A sum of squares for a Heisenberg magnet on a graph of five sites and six bonds

Site i has spin sᵢ and spin vector Sᵢ (ħ = 1). Enclose the lowest eigenvalue E₀ of
  (a) H = S₁·S₂ + 2S₁·S₃ + 2S₂·S₃ + 2S₂·S₄ + 2S₃·S₄ + 2S₃·S₅, with all spins 1/2
  (b) H = 2S₁·S₂ + S₁·S₃ + S₂·S₃ + 2S₂·S₄ + S₃·S₄ + S₃·S₅, with all spins 1/2

Bounds are rounded outwards (lower ones down, upper ones up). Percentages come from the rounded numbers as printed.

(a) The aim is to write the energy as a constant plus squares A†A, whose means cannot be negative. Write [i j] for 4Sᵢ·Sⱼ. For spins ½, [i j]² = 3 − 2[i j] and [i j][j k] + [j k][i j] = 2[i k]. Let K = 4H = [1 2] + 2[1 3] + 2[2 3] + 2[2 4] + 2[3 4] + 2[3 5], and take
  A₁ = 3[1 2] + 5[1 4] − [1 5]
    A₁² = 105 − 18[1 2] + 30[2 4] − 6[2 5] − 50[1 4] − 10[4 5] − 2[1 5]
  A₂ = 11 + 2[1 2] − [1 5] + 3[2 4] − [2 5] − [4 5]
    A₂² = 169 + 38[1 2] − 28[1 5] + 50[2 4] − 34[2 5] − 30[4 5] + 14[1 4] − 4[1 2][4 5] − 6[1 5][2 4]
  A₃ = 4 + [1 3] + [2 3] + [3 4] + [3 5]
    A₃² = 28 + 6[1 3] + 6[2 3] + 6[3 4] + 6[3 5] + 2[1 2] + 2[1 4] + 2[1 5] + 2[2 4] + 2[2 5] + 2[4 5]
Let W = A₁² + A₂² + 20A₃², and compare it with the energy term by term:
operator | coefficient in W | in 60K
[1 2] | −18 + 38 + 20·2 = 60 | 60
[1 3] | 20·6 = 120 | 120
[2 3] | 20·6 = 120 | 120
[2 4] | 30 + 50 + 20·2 = 120 | 120
[3 4] | 20·6 = 120 | 120
[3 5] | 20·6 = 120 | 120
[2 5] | −6 − 34 + 20·2 = 0 | 0
[1 4] | −50 + 14 + 20·2 = 4 | 0
[4 5] | −10 − 30 + 20·2 = 0 | 0
[1 5] | −2 − 28 + 20·2 = 10 | 0
[1 2][4 5] | −4 | 0
[1 5][2 4] | −6 | 0
1 | 105 + 169 + 20·28 = 834 | 0
So 60K = W − 834 − 4[1 4] − 10[1 5] + 4[1 2][4 5] + 6[1 5][2 4]. As ⟨W⟩ ≥ 0 and each bracket is −3 or 1, 4E₀ ≥ (−834 − 4 − 10 − 12 − 18)/60 = −439/30 ≥ −14.6334.

For an upper bound, take −a + 3b − 3c − d, where a = (1,2)(3,4), b = (2,4)(3,5), c = (1,3)(2,4), d = (1,2)(3,5) are products of singlets (↑↓ − ↓↑)/√2, with the free spin up. Between two of them, Sᵢ·Sⱼ is −3/4 or 3/4 times the overlap if their bonds link i to j in an odd or even number of steps, and otherwise 0. So
  ⟨a|H|a⟩ = (3/4)(−1 − 2) = −9/4
  ⟨a|b⟩ = −1/4, ⟨a|H|b⟩ = (−3/16)(−1 − 2 + 2 − 2 − 2 − 2) = 21/16
  ⟨a|c⟩ = 1/2, ⟨a|H|c⟩ = (3/8)(−1 − 2 + 2 − 2 − 2) = −15/8
  ⟨a|d⟩ = 1/2, ⟨a|H|d⟩ = (3/8)(−1 − 2 − 2) = −15/8
  ⟨b|H|b⟩ = (3/4)(−2 − 2) = −3
  ⟨b|c⟩ = −1/2, ⟨b|H|c⟩ = (−3/8)(−2 − 2 − 2) = 9/4
  ⟨b|d⟩ = −1/2, ⟨b|H|d⟩ = (−3/8)(−1 − 2 − 2) = 15/8
  ⟨c|H|c⟩ = (3/4)(−2 − 2) = −3
  ⟨c|d⟩ = 1/4, ⟨c|H|d⟩ = (3/16)(−1 − 2 + 2 − 2 − 2 − 2) = −21/16
  ⟨d|H|d⟩ = (3/4)(−1 − 2) = −9/4
and ⟨H⟩ = [−9/4 − 6·(21/16) + 6·(−15/8) + 2·(−15/8) + 9·(−3) − 18·(9/4) − 6·(15/8) + 9·(−3) + 6·(−21/16) − 9/4]/[1 − 6·(−1/4) + 6·(1/2) + 2·(1/2) + 9 − 18·(−1/2) − 6·(−1/2) + 9 + 6·(1/4) + 1] = −47/13 ≤ −3.6153.

Hence −3.6584 ≤ E₀ ≤ −3.6153, a gap of 1.2% of the trial energy's depth below the spectrum's mean (at 0). Numerically (uncertified) E₀ ≈ −3.6160, so the lower bound has 98% of the slack.

(b) H is unchanged by the site permutation (1 4). Average the ground state over the group that this generates, and write ≃ between operators that then have equal means. Let K = 4H ≃ 4[1 2] + 2[1 3] + [2 3] + [3 5], and take
  A₁ = 1 − [1 5] − [2 5] − [4 5]
    A₁² = 10 − 4[1 5] − 4[2 5] − 4[4 5] + 2[1 2] + 2[1 4] + 2[2 4] ≃ 10 − 8[1 5] − 4[2 5] + 4[1 2] + 2[1 4]
  A₂ = 4 + [1 3] + [2 3] + [3 4] + [3 5]
    A₂² = 28 + 6[1 3] + 6[2 3] + 6[3 4] + 6[3 5] + 2[1 2] + 2[1 4] + 2[1 5] + 2[2 4] + 2[2 5] + 2[4 5] ≃ 28 + 12[1 3] + 6[2 3] + 6[3 5] + 4[1 2] + 2[1 4] + 4[1 5] + 2[2 5]
  A₃ = 4 + [1 2] + [2 4]
    A₃² = 22 + 6[1 2] + 6[2 4] + 2[1 4] ≃ 22 + 12[1 2] + 2[1 4]
Let W = A₁² + 2A₂² + 3A₃²:
operator | in W | in 12K
[1 2] | 4 + 2·4 + 3·12 = 48 | 48
[1 3] | 2·12 = 24 | 24
[2 3] | 2·6 = 12 | 12
[3 5] | 2·6 = 12 | 12
[1 5] | −8 + 2·4 = 0 | 0
[2 5] | −4 + 2·2 = 0 | 0
[1 4] | 2 + 2·2 + 3·2 = 12 | 0
1 | 10 + 2·28 + 3·22 = 132 | 0
So 12K ≃ W − 132 − 12[1 4]. Thus 4E₀ ≥ (−132 − 12)/12 = −12.

For an upper bound, take a + b + c − d, where a = (1,2)(3,4), b = (1,3)(2,4), c = (1,2)(3,5), d = (2,4)(3,5). So
  ⟨a|H|a⟩ = (3/4)(−2 − 1) = −9/4
  ⟨a|b⟩ = 1/2, ⟨a|H|b⟩ = (3/8)(−2 − 1 + 1 − 2 − 1) = −15/8
  ⟨a|c⟩ = 1/2, ⟨a|H|c⟩ = (3/8)(−2 − 1 − 1) = −3/2
  ⟨a|d⟩ = −1/4, ⟨a|H|d⟩ = (−3/16)(−2 − 1 + 1 − 2 − 1 − 1) = 9/8
  ⟨b|H|b⟩ = (3/4)(−1 − 2) = −9/4
  ⟨b|c⟩ = 1/4, ⟨b|H|c⟩ = (3/16)(−2 − 1 + 1 − 2 − 1 − 1) = −9/8
  ⟨b|d⟩ = −1/2, ⟨b|H|d⟩ = (−3/8)(−1 − 2 − 1) = 3/2
  ⟨c|H|c⟩ = (3/4)(−2 − 1) = −9/4
  ⟨c|d⟩ = −1/2, ⟨c|H|d⟩ = (−3/8)(−2 − 2 − 1) = 15/8
  ⟨d|H|d⟩ = (3/4)(−2 − 1) = −9/4
and ⟨H⟩ = [−9/4 + 2·(−15/8) + 2·(−3/2) − 2·(9/8) − 9/4 + 2·(−9/8) − 2·(3/2) − 9/4 − 2·(15/8) − 9/4]/[1 + 2·(1/2) + 2·(1/2) − 2·(−1/4) + 1 + 2·(1/4) − 2·(−1/2) + 1 − 2·(−1/2) + 1] = −3. The bounds meet, so E₀ = −3.